Testing a local energy with a kink for a quadratic-plus-sextic potential on the line

A particle on the line has H = −d²/dx² + V with V = x⁶/4 − 2x² (ħ²/2m = 1). E₀ is its lowest energy. It is claimed that ξ = exp(|x| − x²/2) has Hξ/ξ ≥ C = −13/10 for x ≠ 0, and hence that E₀ ≥ C. Check the argument and its conclusion.

Bounds are rounded outwards (lower ones down, upper ones up). Gaps and percentages come from the rounded numbers as printed.

The ground state has no node, so work among even states. By symmetry all formulas are written for x > 0.

With W = −ξ′/ξ = x − 1 and U = V + W′ − W²,
  W′ = 1 and W² = x² − 2x + 1
  U = x⁶/4 − 3x² + 2x
  U + 13/10 = x⁶/4 − 3x² + 2x + 13/10 = x(x − 4/3)²(x³/4 + 2x²/3 + 4x/3 + 64/27) + (77/81)(x − 269/231)² + 6119/561330 ≥ 0
so the premise is right. But W jumps from 1 to −1 at the origin, which adds −2δ(x) to U. The argument proves only H + 2δ(x) ≥ −13/10.

For real W(x), integrating ‖ψ′ + Wψ‖² by parts gives H = A†A + U, with A = d/dx + W and U = V + W′ − W² (W(0) = 0 leaves no boundary term). As A†A ≥ 0, E₀ ≥ inf U, and a number lies under U if the difference can be written with no negative term. With W = ax³, U = (1/4 − a²)x⁶ + (3a − 2)x², and inf U is largest near a = 0.426. For W = x³/3,
  W′ = x² and W² = x⁶/9
  U = 5x⁶/36 − x²
  U + 26/25 = 5x⁶/36 − x² + 26/25 = (x² − 8/5)²(5x²/36 + 23/72) + (1/8)(x² − 4/3)² ≥ 0
so E₀ ≥ −26/25 = −1.04. That exceeds C, so the conclusion happens to be true.

Upper bound. The mean energy of any trial state is at least E₀. The state ψ = e^(−ax²/2) has ⟨xⁿ⁺²⟩/⟨xⁿ⟩ = (n + 1)/(2a), and kinetic energy a/2. So ⟨H⟩ = a/2 + 15/(32a³) − 1/a, which has a minimum near a = 0.976, and a = 1 gives E₀ ≤ 1/2 + 15/32 − 1 = −1/32 < −0.031.

A more flexible state does better. Take ψ = (1 + 3x²/2)φ with φ = e^(−7x²/8), so that ψ′/φ = 5x/4 − 21x³/8. Averaging over the normalized φ², ⟨xⁿ⁺²⟩/⟨xⁿ⟩ = 2(n + 1)/7, so ⟨x²⟩ = 2/7, ⟨x⁴⟩ = 12/49, ⟨x⁶⟩ = 120/343, ⟨x⁸⟩ = 240/343 and ⟨x¹⁰⟩ = 4320/2401. Then
  norm = ⟨9x⁴/4 + 3x² + 1⟩ = 27/49 + 6/7 + 1 = 118/49
  kinetic = ⟨441x⁶/64 − 105x⁴/16 + 25x²/16⟩ = 135/56 − 45/28 + 25/56 = 5/4
  potential = ⟨9x¹⁰/16 + 3x⁸/4 − 17x⁶/4 − 6x⁴ − 2x²⟩ = 2430/2401 + 180/343 − 510/343 − 72/49 − 4/7 = −4780/2401
and E₀ ≤ (5/4 − 4780/2401)/(118/49) = −7115/23128 < −0.307.

So −1.040 ≤ E₀ ≤ −0.307, a gap of 40% of the zero-point energy (1.81). Numerically (uncertified) E₀ ≈ −0.3700. On the same scale the lower bound misses it by 37%, and the upper bounds −0.031 and −0.307 by 19% and 3.5%. C = −1.3 lies below the numerical E₀ by 51% of that scale.